Quantum bond vibrations in a C₁₆H₁₄ skeleton with two six-membered rings

In a Su–Schrieffer–Heeger model without Coulomb terms, 16 π electrons in all, each of spin ½, move on 16 carbon atoms, bonded along 1–2–3–4–5–6–7–8–9–10–5, 7–16–15–14–13–8, 9–11–12. The one-electron matrix h has −t on each of the 17 bonds, and each t is the coordinate of its own untruncated oscillator, with the potential (t − 1)²/κ and the quantum ω. In units of an unstrained bond's hopping, κ = 1 and ω = 0.1. Enclose the ground energy E, counted from the free oscillators' zero-point energy.

Bounds are rounded outwards (lower ones down, upper ones up), and both terms of a bond's energy are rounded so as to lower it. The tables' gaps come from the printed numbers.

At t = 1, det(x + h) = (x − 1)(x + 1)(x¹⁴ − 16x¹² + 98x¹⁰ − 293x⁸ + 447x⁶ − 328x⁴ + 97x² − 9). The occupied Hückel levels are −2.403, −1.884, −1.684, −1.445, −1.109, −1.000, −0.593, −0.414, which give −21.064. A Lewis structure that doubles 1–2, 3–4, 5–6, 7–16, 8–13, 9–10, 11–12, 14–15, at t = 2, gives E ≤ −8·3 = −24.

At any geometry the electrons' energy is at least −tr|X|, with X = h − μ, and tr|X| ≤ tr(A + XA⁻¹X)/2 for every matrix A > 0. That is quadratic in the t's, so H lies above a set of softened harmonic oscillators. For μ = 0 and a diagonal A, each atom adds −A/2. A bond gains −ct², with c the mean of 1/A on its two atoms, and its ground energy is −c/(1 − κc) + (ω/2)(√(1 − κc) − 1).
A = 2.5, as in McClelland's bound, gives E ≥ −16·1.25 − 17(0.6667 + 0.0113) = −31.526. Better, take A = 1.9 on the two atoms with one bond, 2.4 on the ten atoms with two bonds and 2.8 on the four atoms with three bonds:
two bonds of type 1–2: c = 215/456, 1 − κc = 241/456, energy −0.8922 − 0.0137
five bonds of type 2–2: c = 5/12, 1 − κc = 7/12, energy −0.7143 − 0.0119
eight bonds of type 2–3: c = 65/168, 1 − κc = 103/168, energy −0.6311 − 0.0109
two bonds of type 3–3: c = 5/14, 1 − κc = 9/14, energy −0.5556 − 0.01
So E ≥ −(2·1.9 + 10·2.4 + 4·2.8)/2 − 2·0.9059 − 5·0.7262 − 8·0.642 − 2·0.5656 = −31.21.

From above, relaxing the bonds to t = 1 + κp, with p the bond order, moves the levels to −3.77, −3.03, −2.73, −2.38, −1.80, −1.73, −1.21, −0.91, at an elastic cost of 7.080. From the unrounded levels, that determinant gives E ≤ −28.038, and mixing in states with one phonon and one electron–hole pair gives E ≤ −28.099 (40 ms). The unrounded levels' HOMO–LUMO gap goes from 0.828 to 1.813. The tables give upper minus lower bound relative to the upper bound's gain over Hückel, here 7.035. The choice A = |X|, with μ at the Fermi level, makes the inequality exact at one geometry. At the relaxed one its diagonal is 1.81, 2.28, 2.14, 2.13, 2.48, 2.04, 2.50, 2.44, 2.42, 2.08, 2.26, 1.83, 2.16, 2.19, 2.21, 2.14. The first two rows are worked above, and each later bound is a separate certificate with a full matrix A.
A | E ≥ | gap
a number | −31.526 | 49%
by number of bonds | −31.21 | 44%
|X| with every t ≈ 1.62 | −30.628 | 36%
|X| at the relaxed geometry | −28.320 | 3.1%
optimized (8 ms) | −28.317 | 3.1%

At the relaxed geometry the comparison potential touches the true one and is convex, so for classical nuclei that geometry is the global minimum (to 10⁻⁶ in energy). The optimized A leaves frequencies of 0.54 to 0.80 times ω. Against the determinant it loses 0.279, 0.97% of that in the potential's minimum and 99.03% in zero-point energy, while the phonon admixture gains 0.061. Uncertified:
bonds | Hückel p | relaxed t | mean t in the lower bound
1–2 | 0.87 | 1.94 | 1.92
2–3 | 0.48 | 1.35 | 1.36
3–4 | 0.80 | 1.88 | 1.87
4–5 | 0.44 | 1.34 | 1.35
5–6 | 0.64 | 1.70 | 1.68
5–10, 6–7 | 0.56 | 1.54 | 1.54
7–8 | 0.52 | 1.56 | 1.54
7–16 | 0.55 | 1.52 | 1.52
8–9 | 0.49 | 1.49 | 1.49
8–13 | 0.58 | 1.54 | 1.54
9–10 | 0.67 | 1.73 | 1.71
9–11 | 0.42 | 1.32 | 1.33
11–12 | 0.90 | 1.94 | 1.93
13–14 | 0.71 | 1.75 | 1.74
14–15 | 0.61 | 1.56 | 1.56
15–16 | 0.72 | 1.76 | 1.75

one change | range of relaxed t | E ≥, relaxed A | E ≥, optimized A | E ≤ | gap
ω = 0.03 | as above | −28.123 | −28.123 | −28.057 | 0.94%
ω = 0.3 | as above | −28.881 | −28.858 | −28.208 | 9.1%
ω = 0.5 | as above | −29.443 | −29.381 | −28.303 | 15%
ω = 1 | as above | −30.847 | −30.623 | −28.496 | 29%
κ = 0.1 | 1.04 to 1.09 | −21.791 | −21.791 | −21.760 | 4.5%
κ = 0.2 | 1.08 to 1.18 | −22.517 | −22.516 | −22.458 | 4.2%
κ = 0.3 | 1.12 to 1.28 | −23.241 | −23.241 | −23.158 | 4.0%
κ = 1.2 | 1.37 to 2.14 | −29.776 | −29.772 | −29.525 | 2.9%
κ = 1.5 | 1.43 to 2.43 | −31.966 | −31.962 | −31.676 | 2.7%